The lowest level of charges 2 and 1 in a plane at R = 0.51, by local energies

In atomic units and in the 2D continuum, one electron has h = −∇²/2 − 2/r₁ − 1/r₂, with the two centres fixed 0.51 apart. Bound its lowest energy E.

Final and intermediate bounds are rounded outwards (lower ones down, upper ones up), with their coefficients and those of P rounded in the safe direction. Gaps come from the printed bounds.

1. The united atom. Giving the centres 2/3 and 1/3 of the kinetic energy makes h an average of two atoms of charge 3, whose lowest level here has n = 1/2: E ≥ −3²/(1/2) = −18.

2. Separation. Put ξ = (r₁ + r₂)/0.51, η = (r₂ − r₁)/0.51, x = (1 − η)/2 and ψ = (ξ + c)^σ·e^(βη − pξ)P(x), with σ = 1.53/(2p) − 1/2. Then hψ/ψ + 2p²/0.51² = (GP/P − f)/(2r₁r₂), where y = 1/(ξ + c),
f = σ[2pc + σ − 2(p(c² − 1) + c(σ − 1/2))y + (σ − 1)(c² − 1)y²] and GP = x(1 − x)(4(p² − β²)P + 4βP′ − P″) + (1 − 2x)((β − 0.51)P − (1/2)P′).
By Barta's inequality, P > 0 and GP ≥ P·max f prove that h is at least −2p²/R², with R the distance between the centres. P comes from the power series, and a polynomial is nonnegative on [0, 1] if its coefficients' running sums are.
At p = 1.23, σ = 1.53/2.46 − 1/2 ≈ 0.12195, and c = 1 gives f ≤ 0.315 + 0.093y ≤ 0.362 for 0 < y ≤ 1/2.
With β = 0.5, P = 1 − 0.75x + 1.03x² has GP − 0.362P = 0.003 + 0.0106x + 0.50154x² + 4.892448x³ − 5.203148x⁴, with running sums 0.003, 0.0136, 0.51514, 5.407588, 0.20444.
So E ≥ −2·1.23²/0.51² = −3362/289 ≥ −11.6333.
At p = 1.168, σ = 1.53/2.336 − 1/2 ≈ 0.15497, and c = 1.1 gives f ≤ 0.4223 + 0.0417y − 0.0274y² ≤ 0.4360 for 0 < y ≤ 1/2.1.
With β = 0.5, P = 1 − 0.892x + 0.732x² − 0.152x³ + 0.151x⁴ has GP − 0.4360P = 0.002728x + 0.003240768x² − 0.001568896x³ + 0.525717936x⁴ + 0.145459488x⁵ − 0.672991296x⁶, with running sums 0, 0.002728, 0.005968768, 0.004399872, 0.530117808, 0.675577296, 0.002586.
So E ≥ −2·1.168²/0.51² ≥ −10.4900.
At p = 1.1627, σ = 1.53/2.3254 − 1/2 ≈ 0.15795, and c = 1.12 gives f ≤ 0.43633 + 0.02758y − 0.03383y² ≤ 0.44196 for 0 < y ≤ 1/2.12.
With β = 0.5, P = 1 − 0.904x + 0.708x² − 0.168x³ + 0.131x⁴ + 0.01x⁵ + 0.019x⁶ has GP − 0.44196P = 0.00004 + 0.000057x + 0.00208057536x² + 0.00895535792x³ + 0.00347623984x⁴ − 0.00906153716x⁵ + 0.27030705564x⁶ − 0.18795263356x⁷ − 0.08374221804x⁸, with running sums 0.00004, 0.000097, 0.00217757536, 0.01113293328, 0.01460917312, 0.00554763596, 0.2758546916, 0.08790205804, 0.00415984.
So E ≥ −2·1.1627²/0.51² ≥ −10.3951.

3. The reverse inequality. If GP ≤ fP everywhere, ψ is a trial state with energy at most −2p²/0.51². With c = 1.12, p = 1.1563 gives f ≥ 0.444656 + 0.027423y − 0.034467y² ≥ 0.44465.
With β = 0.5, P = 1 − 0.9093x + 0.6846x² − 0.1781x³ + 0.1154x⁴ + 0.0014x⁵ + 0.0122x⁶ + 0.0016x⁷ has GP − 0.44465P = −0.000167995x − 0.000152538468x² − 0.000368343436x³ − 0.000450664252x⁴ + 0.00104434606x⁵ − 0.00240426864x⁶ + 0.000876242608x⁷ − 0.068458058856x⁸ − 0.006956990016x⁹, with running sums 0, −0.000167995, −0.000320533468, −0.000688876904, −0.001139541156, −0.000095195096, −0.002499463736, −0.001623221128, −0.070081279984, −0.07703827.
So E ≤ −2·1.1563²/0.51² ≤ −10.2808.

Result: −10.3951 ≤ E ≤ −10.2808. Relative to the trial state's total binding, 10.2808, the gaps are 75.1% (united atom), 13.2% (P of degree 2), 2.0% (P of degree 4) and 1.1% (P of degree 6). Numerical separation gives −10.3676 (uncertified), 0.0275 above the lower bound and 0.0868 below the upper. At p = 1.1627, the best functions of ξ and η would have max f ≈ 0.441856 and min GP/P ≈ 0.445131 (uncertified), where the proof has 0.44196 for both.
With the centres' own energy 2/0.51, the total lies between −6.4736 and −6.3592, at least 1.5264 above the separated limit −8.

Second case. One electron has h = −∇²/2 − 2/r₁ − 1/r₂, with the two centres fixed 0.76 apart.

1. The united atom. As in the last case.

2. Separation. Put ξ = (r₁ + r₂)/0.76, η = (r₂ − r₁)/0.76, x = (1 − η)/2 and ψ = (ξ + c)^σ·e^(βη − pξ)P(x), with σ = 2.28/(2p) − 1/2. Then hψ/ψ + 2p²/0.76² = (GP/P − f)/(2r₁r₂), where y = 1/(ξ + c),
f = σ[2pc + σ − 2(p(c² − 1) + c(σ − 1/2))y + (σ − 1)(c² − 1)y²] and GP = x(1 − x)(4(p² − β²)P + 4βP′ − P″) + (1 − 2x)((β − 0.76)P − (1/2)P′).
At p = 1.78, σ = 2.28/3.56 − 1/2 ≈ 0.14045, and c = 1 gives f ≤ 0.520 + 0.101y ≤ 0.571 for 0 < y ≤ 1/2.
With β = 0.9, P = 1 − 0.87x + 1.84x² has GP − 0.571P = 0.004 + 0.00657x + 5.549728x² + 11.801856x³ − 17.357824x⁴, with running sums 0.004, 0.01057, 5.560298, 17.362154, 0.00433.
So E ≥ −2·1.78²/0.76² = −7921/722 ≥ −10.9710.
At p = 1.69, σ = 2.28/3.38 − 1/2 ≈ 0.17456, and c = 1 gives f ≤ 0.621 + 0.114y ≤ 0.678 for 0 < y ≤ 1/2.
With β = 1, P = 1 − 0.88x + 0.97x² + 0.16x³ + 0.63x⁴ has GP − 0.678P = 0.002 + 0.01984x − 0.000332x² − 0.02054x³ + 11.873496x⁴ − 6.892932x⁵ − 4.677372x⁶, with running sums 0.002, 0.02184, 0.021508, 0.000968, 11.874464, 4.981532, 0.30416.
So E ≥ −2·1.69²/0.76² ≥ −9.8896.
At p = 1.662, σ = 2.28/3.324 − 1/2 ≈ 0.18592, and c = 1.08 gives f ≤ 0.7021 + 0.0233y − 0.0251y² ≤ 0.7076 for 0 < y ≤ 1/2.08.
With β = 1, P = 1 − 0.94x + 0.77x² − 0.08x³ + 0.27x⁴ + 0.16x⁵ has GP − 0.7076P = 0.0024 − 0.00148x + 0.01613456x² + 0.10155696x³ − 0.0794816x⁴ + 5.1427256x⁵ − 4.05218736x⁶ − 1.12783616x⁷, with running sums 0.0024, 0.00092, 0.01705456, 0.11861152, 0.03912992, 5.18185552, 1.12966816, 0.001832.
So E ≥ −2·1.662²/0.76² ≥ −9.5646.
At p = 1.657, σ = 2.28/3.314 − 1/2 ≈ 0.18799, and c = 1.08 gives f ≤ 0.7082 + 0.0231y − 0.0254y² ≤ 0.7135 for 0 < y ≤ 1/2.08.
With β = 1, P = 1 − 0.947x + 0.738x² − 0.113x³ + 0.227x⁴ + 0.117x⁵ + 0.116x⁶ has GP − 0.7135P = 0.0020005x + 0.001502588x² + 0.00993976x³ − 0.007933696x⁴ + 0.01472314x⁵ + 3.74082844x⁶ − 2.846662596x⁷ − 0.809981136x⁸, with running sums 0, 0.0020005, 0.003503088, 0.013442848, 0.005509152, 0.020232292, 3.761060732, 0.914398136, 0.104417.
So E ≥ −2·1.657²/0.76² ≥ −9.5071.

3. The reverse inequality. If GP ≤ fP everywhere, ψ is a trial state with energy at most −2p²/0.76². With c = 1.08, p = 1.646 gives f ≥ 0.72181 + 0.02238y − 0.02588y² ≥ 0.7218.
With β = 1, P = 1 − 0.963x + 0.669x² − 0.187x³ + 0.118x⁴ + 0.009x⁵ + 0.017x⁶ + 0.002x⁷ has GP − 0.7218P = −0.0003 − 0.0007626x + 0.000866568x² − 0.003608552x³ − 0.002290384x⁴ − 0.01961068x⁵ − 0.008772376x⁶ − 0.208425488x⁷ − 0.15951896x⁸ − 0.013674528x⁹, with running sums −0.0003, −0.0010626, −0.000196032, −0.003804584, −0.006094968, −0.025705648, −0.034478024, −0.242903512, −0.402422472, −0.416097.
So E ≤ −2·1.646²/0.76² ≤ −9.3812.

Result: −9.5071 ≤ E ≤ −9.3812. Relative to the trial state's total binding, 9.3812, the gaps are 91.9% (united atom), 16.9% (P of degree 2), 5.4% (P of degree 4), 2.0% (P of degree 5) and 1.3% (P of degree 6). Numerical separation gives −9.4467 (uncertified). At p = 1.657, the best functions of ξ and η would have max f ≈ 0.71337 and min GP/P ≈ 0.72465 (uncertified), where the proof has 0.7135 for both.
With the centres' own energy 2/0.76, the total lies between −6.8756 and −6.7496, at least 1.1244 above the separated limit −8.